Necessary and sufficient conditions for the well erfc(r) to bind in two dimensions

In the continuum in two dimensions, H = −∇² − g v(r) (ħ = 1, mass ½), with v(r) = erfc(r). For angular momenta m = 1, 2, 3, 4, 5, 6 and 10, bound the coupling at which the first bound state appears.

Bounds and their coefficients are rounded outwards (lower bounds down, sufficient couplings up). The table of lower bounds and the errors come from the printed numbers.

With t = ln r and λ = m, a sector binds exactly when some w(t), which stands for the radial function, has ∫(w′² + λ²w²) dt < g∫q w² dt, where q = r²v. Hölder's inequality and the sharp Sobolev inequality on the line then require g^p I(p) ≥ C(2λ)^(2p−1), with I(p) = ∫q^p dt and C = p^p Γ(p)²/((p − 1)^(p−1) Γ(2p)) (Glaser–Martin–Grosse–Thirring). p = 1 is Bargmann's condition.

I(1) = ∫ r erfc(r) dr ≈ 0.250000, so g ≥ 7.9999λ
I(5/4) = ∫ r^(3/2) (erfc(r))^(5/4) dr ≈ 0.140838, so g ≥ 12.370λ^(6/5)
I(3/2) = ∫ r²(erfc(r))^(3/2) dr ≈ 0.0813104, so g ≥ 13.606λ^(4/3)
I(2) = ∫ r³ erfc²(r) dr ≈ 0.0283451, so g ≥ 13.717λ^(3/2)
I(3) = ∫ r⁵ erfc³(r) dr ≈ 0.00379140, so g ≥ 12.383λ^(5/3)
I(4) = ∫ r⁷ erfc⁴(r) dr ≈ 0.000540945, so g ≥ 11.251λ^(7/4)
I(6) = ∫ r¹¹ erfc⁶(r) dr ≈ 0.0000120577, so g ≥ 9.8526λ^(11/6)
p → ∞ is Hardy's bound. q peaks at r ≈ 0.842, where dq/dr = 2r erfc(r) − 2r²e^(−r²)/√π vanishes, and q ≤ 0.16572 gives g ≥ 6.0342λ².

The resulting lower bounds on g are:
m | p = 1 | 5/4 | 3/2 | 2 | 3 | 4 | 6 | ∞
1 | 7.99 | 12.3 | 13.60 | 13.71 | 12.3 | 11.2 | 9.85 | 6.03
2 | 15.9 | 28.4 | 34.2 | 38.7 | 39.31 | 37.8 | 35.1 | 24.1
3 | 23.9 | 46.2 | 58.8 | 71.2 | 77.27 | 76.94 | 73.8 | 54.3
4 | 31.9 | 65.2 | 86.3 | 109 | 124.8 | 127.29 | 125.1 | 96.5
5 | 39.9 | 85.3 | 116 | 153 | 181.0 | 188.0 | 188.3 | 150
6 | 47.9 | 106 | 148 | 201 | 245 | 258.7 | 263.12 | 217
10 | 79.9 | 196 | 293 | 433 | 574 | 632 | 671.2 | 603

Any trial w gives a sufficient coupling, the left side's integral over the right's. Calogero's has a kink at r = R, and the Sobolev optimizers are smooth.
m = 1: min(r/R, R/r) with R = 0.77 gives 2/0.11531, or 17.4. sech(ln(r/0.71)) gives (8/3)/0.189135, or 14.10.
m = 2: min(r/R, R/r)² with R = 0.8 gives 4/0.071774, or 55.8. sech²(ln(r/0.74)) gives (32/5)/0.159020, or 40.25.
m = 3: min(r/R, R/r)³ with R = 0.81 gives 6/0.051266, or 117.1. sech²(3 ln(r/0.78)/2) gives (48/5)/0.123104, or 77.99.
m = 4: min(r/R, R/r)⁴ with R = 0.82 gives 8/0.039609, or 202. sech³(4 ln(r/0.79)/3) gives (512/35)/0.1144376, or 127.84.
m = 5: min(r/R, R/r)⁵ with R = 0.84 gives 10/0.032165, or 311. sech³(5 ln(r/0.8)/3) gives (128/7)/0.0959709, or 190.54.
m = 6: min(r/R, R/r)⁶ with R = 0.83 gives 12/0.027044, or 444. sech⁵(6 ln(r/0.8)/5) gives (2048/77)/0.100769, or 263.95.
m = 10: min(r/R, R/r)¹⁰ with R = 0.85 gives 20/0.016438, or 1217. sech⁸(5 ln(r/0.81)/4) gives (131072/2431)/0.0792245, or 680.56.

A validated node count gives the true thresholds, and relative errors are measured from the middle of its interval. The table has them for the better upper bound and for the best finite p above. Its last columns share out the latter's loss, unless that is negligible, between the two inequalities, in the true state (uncertified).
m | between | upper bound's error | p | its error | Hölder's share | Sobolev's
1 | 13.980 and 13.981 | 0.85% | 2 | 1.9% | 73% | 27%
2 | 39.888 and 39.889 | 0.91% | 3 | 1.5% | 66% | 34%
3 | 77.775 and 77.776 | 0.28% | 3 | 0.65% | 71% | 29%
4 | 127.683 and 127.684 | 0.12% | 4 | 0.31% | 74% | 26%
5 | 189.634 and 189.635 | 0.48% | 6 | 0.70% | 57% | 43%
6 | 263.638 and 263.639 | 0.12% | 6 | 0.20% | 66% | 34%
10 | 680.275 and 680.276 | 0.042% | 6 | 1.3% | 55% | 45%

Where the rounded working above lands on a short decimal, the bound is taken one unit further out, to allow for the digits not shown.